A sum of squares for a Heisenberg magnet on an open ladder of three rungs

Site i has spin sᵢ and spin vector Sᵢ (ħ = 1). Enclose the lowest eigenvalue E₀ of
  (a) H = 3S₁·S₂ + 2S₁·S₃ + 3S₂·S₄ + 3S₃·S₄ + 4S₃·S₅ + 3S₄·S₆ + 2S₅·S₆, with all spins 1/2
  (b) H = 3S₁·S₂ + S₁·S₃ + S₂·S₄ + 3S₃·S₄ + S₃·S₅ + S₄·S₆ + 3S₅·S₆, with all spins 1/2

Bounds are rounded outwards (lower ones down, upper ones up). Percentages come from the rounded numbers as printed.

(a) The aim is to write the energy as a constant plus squares A†A, whose means cannot be negative. Write [i j] for 4Sᵢ·Sⱼ. For spins ½, [i j]² = 3 − 2[i j] and [i j][j k] + [j k][i j] = 2[i k]. Let K = 4H = 3[1 2] + 2[1 3] + 3[2 4] + 3[3 4] + 4[3 5] + 3[4 6] + 2[5 6], and take
  A₁ = 9 + [3 5] − [4 5] + [4 6] + 2[5 6]
    A₁² = 102 + 16[3 5] − 16[4 5] + 12[4 6] + 26[5 6] − 2[3 4] + 2[3 5][4 6] + 4[3 6]
  A₂ = 11 + 3[1 2] − [2 3] + 2[2 4]
    A₂² = 163 + 48[1 2] − 24[2 3] + 36[2 4] − 6[1 3] + 12[1 4] − 4[3 4]
  A₃ = 2[1 5] + [2 5]
    A₃² = 15 − 8[1 5] + 4[1 2] − 2[2 5]
  A₄ = 10 + 2[1 3] + [2 3] + 2[3 4] + 3[3 5] + [3 6]
    A₄² = 157 + 32[1 3] + 18[2 3] + 32[3 4] + 42[3 5] + 18[3 6] + 4[1 2] + 8[1 4] + 12[1 5] + 4[1 6] + 4[2 4] + 6[2 5] + 2[2 6] + 12[4 5] + 4[4 6] + 6[5 6]
  A₅ = 10 − [1 4] + [2 4] + [3 4] + 3[4 6]
    A₅² = 136 − 22[1 4] + 18[2 4] + 18[3 4] + 42[4 6] − 2[1 2] − 2[1 3] − 6[1 6] + 2[2 3] + 6[2 6] + 6[3 6]
Let W = 2A₁² + 2A₂² + 4A₃² + 3A₄² + 2A₅², and compare it with the energy term by term:
operator | coefficient in W | in 40K
[1 2] | 2·48 + 4·4 + 3·4 + 2·(−2) = 120 | 120
[1 3] | 2·(−6) + 3·32 + 2·(−2) = 80 | 80
[2 4] | 2·36 + 3·4 + 2·18 = 120 | 120
[3 4] | 2·(−2) + 2·(−4) + 3·32 + 2·18 = 120 | 120
[3 5] | 2·16 + 3·42 = 158 | 160
[4 6] | 2·12 + 3·4 + 2·42 = 120 | 120
[5 6] | 2·26 + 3·6 = 70 | 80
[4 5] | 2·(−16) + 3·12 = 4 | 0
[3 5][4 6] | 2·2 = 4 | 0
[3 6] | 2·4 + 3·18 + 2·6 = 74 | 0
[2 3] | 2·(−24) + 3·18 + 2·2 = 10 | 0
[1 4] | 2·12 + 3·8 + 2·(−22) = 4 | 0
[1 5] | 4·(−8) + 3·12 = 4 | 0
[2 5] | 4·(−2) + 3·6 = 10 | 0
[1 6] | 3·4 + 2·(−6) = 0 | 0
[2 6] | 3·2 + 2·6 = 18 | 0
1 | 2·102 + 2·163 + 4·15 + 3·157 + 2·136 = 1333 | 0
So 40K = W − 1333 + 2[3 5] + 10[5 6] − 4[4 5] − 4[3 5][4 6] − 74[3 6] − 10[2 3] − 4[1 4] − 4[1 5] − 10[2 5] − 18[2 6]. As ⟨W⟩ ≥ 0 and each bracket is −3 or 1, 4E₀ ≥ (−1333 − 6 − 30 − 4 − 36 − 74 − 10 − 4 − 4 − 10 − 18)/40 = −38.225.

For an upper bound, take 2a + 4b + 2c − d, where a = (1,2)(3,4)(5,6), b = (1,2)(3,5)(4,6), c = (1,3)(2,4)(5,6), d = (1,5)(2,6)(3,4) are products of singlets (↑↓ − ↓↑)/√2. Between two of them, Sᵢ·Sⱼ is −3/4 or 3/4 times the overlap if their bonds link i to j in an odd or even number of steps, and otherwise 0. So
  ⟨a|H|a⟩ = (3/4)(−3 − 3 − 2) = −6
  ⟨a|b⟩ = 1/2, ⟨a|H|b⟩ = (3/8)(−3 − 3 − 4 − 3 − 2) = −45/8
  ⟨a|c⟩ = 1/2, ⟨a|H|c⟩ = (3/8)(−3 − 2 − 3 − 3 − 2) = −39/8
  ⟨a|d⟩ = 1/2, ⟨a|H|d⟩ = (3/8)(−3 − 3 − 2) = −3
  ⟨b|H|b⟩ = (3/4)(−3 − 4 − 3) = −15/2
  ⟨b|c⟩ = 1/4, ⟨b|H|c⟩ = (3/16)(−3 − 2 − 3 − 3 − 4 − 3 − 2) = −15/4
  ⟨b|d⟩ = 1/4, ⟨b|H|d⟩ = (3/16)(−3 + 2 + 3 − 3 − 4 − 3 − 2) = −15/8
  ⟨c|H|c⟩ = (3/4)(−2 − 3 − 2) = −21/4
  ⟨c|d⟩ = 1/4, ⟨c|H|d⟩ = (3/16)(−3 − 2 − 3 − 3 + 4 + 3 − 2) = −9/8
  ⟨d|H|d⟩ = (3/4)(−3) = −9/4
and ⟨H⟩ = [4·(−6) + 16·(−45/8) + 8·(−39/8) − 4·(−3) + 16·(−15/2) + 16·(−15/4) − 8·(−15/8) + 4·(−21/4) − 4·(−9/8) − 9/4]/[4 + 16·(1/2) + 8·(1/2) − 4·(1/2) + 16 + 16·(1/4) − 8·(1/4) + 4 − 4·(1/4) + 1] = −433/48 ≤ −9.0208.

Hence −9.5563 ≤ E₀ ≤ −9.0208, a gap of 5.9% of the trial energy's depth below the spectrum's mean (at 0). Numerically (uncertified) E₀ ≈ −9.0472, so the lower bound has 95% of the slack.

(b) H is unchanged by the site permutations (1 5)(2 6) and (1 2)(3 4)(5 6). Average the ground state over the group that these generate, and write ≃ between operators that then have equal means. Let K = 4H ≃ 6[1 2] + 4[1 3] + 3[3 4], and take
  A₁ = 7 + [2 4] + 2[3 4] + [4 6]
    A₁² = 67 + 12[2 4] + 20[3 4] + 12[4 6] + 4[2 3] + 2[2 6] + 4[3 6] ≃ 67 + 24[1 3] + 20[3 4] + 8[1 4] + 2[1 5]
  A₂ = 10 + [3 5] − [4 5] + 3[5 6]
    A₂² = 133 + 18[3 5] − 22[4 5] + 42[5 6] − 2[3 4] + 6[3 6] − 6[4 6] ≃ 133 + 12[1 3] − 16[1 4] + 42[1 2] − 2[3 4]
Let W = 2A₁² + A₂²:
operator | in W | in 15K
[1 2] | 42 | 90
[1 3] | 2·24 + 12 = 60 | 60
[3 4] | 2·20 − 2 = 38 | 45
[1 4] | 2·8 − 16 = 0 | 0
[1 5] | 2·2 = 4 | 0
1 | 2·67 + 133 = 267 | 0
So 15K ≃ W − 267 + 48[1 2] + 7[3 4] − 4[1 5]. Thus 4E₀ ≥ (−267 − 144 − 21 − 4)/15 = −436/15 ≥ −29.0667.

For an upper bound, take 4a + b + c, where a = (1,2)(3,4)(5,6), b = (1,2)(3,5)(4,6), c = (1,3)(2,4)(5,6). So
  ⟨a|H|a⟩ = (3/4)(−3 − 3 − 3) = −27/4
  ⟨a|b⟩ = 1/2, ⟨a|H|b⟩ = (3/8)(−3 − 3 − 1 − 1 − 3) = −33/8
  ⟨a|c⟩ = 1/2, ⟨a|H|c⟩ = (3/8)(−3 − 1 − 1 − 3 − 3) = −33/8
  ⟨b|H|b⟩ = (3/4)(−3 − 1 − 1) = −15/4
  ⟨b|c⟩ = 1/4, ⟨b|H|c⟩ = (3/16)(−3 − 1 − 1 − 3 − 1 − 1 − 3) = −39/16
  ⟨c|H|c⟩ = (3/4)(−1 − 1 − 3) = −15/4
and ⟨H⟩ = [16·(−27/4) + 8·(−33/8) + 8·(−33/8) − 15/4 + 2·(−39/16) − 15/4]/[16 + 8·(1/2) + 8·(1/2) + 1 + 2·(1/4) + 1] = −1491/212 ≤ −7.0330.

Hence −7.2667 ≤ E₀ ≤ −7.0330, a gap of 3.3% of the trial energy's depth below the spectrum's mean (at 0). Numerically E₀ ≈ −7.0380, so the lower bound has 98% of the slack.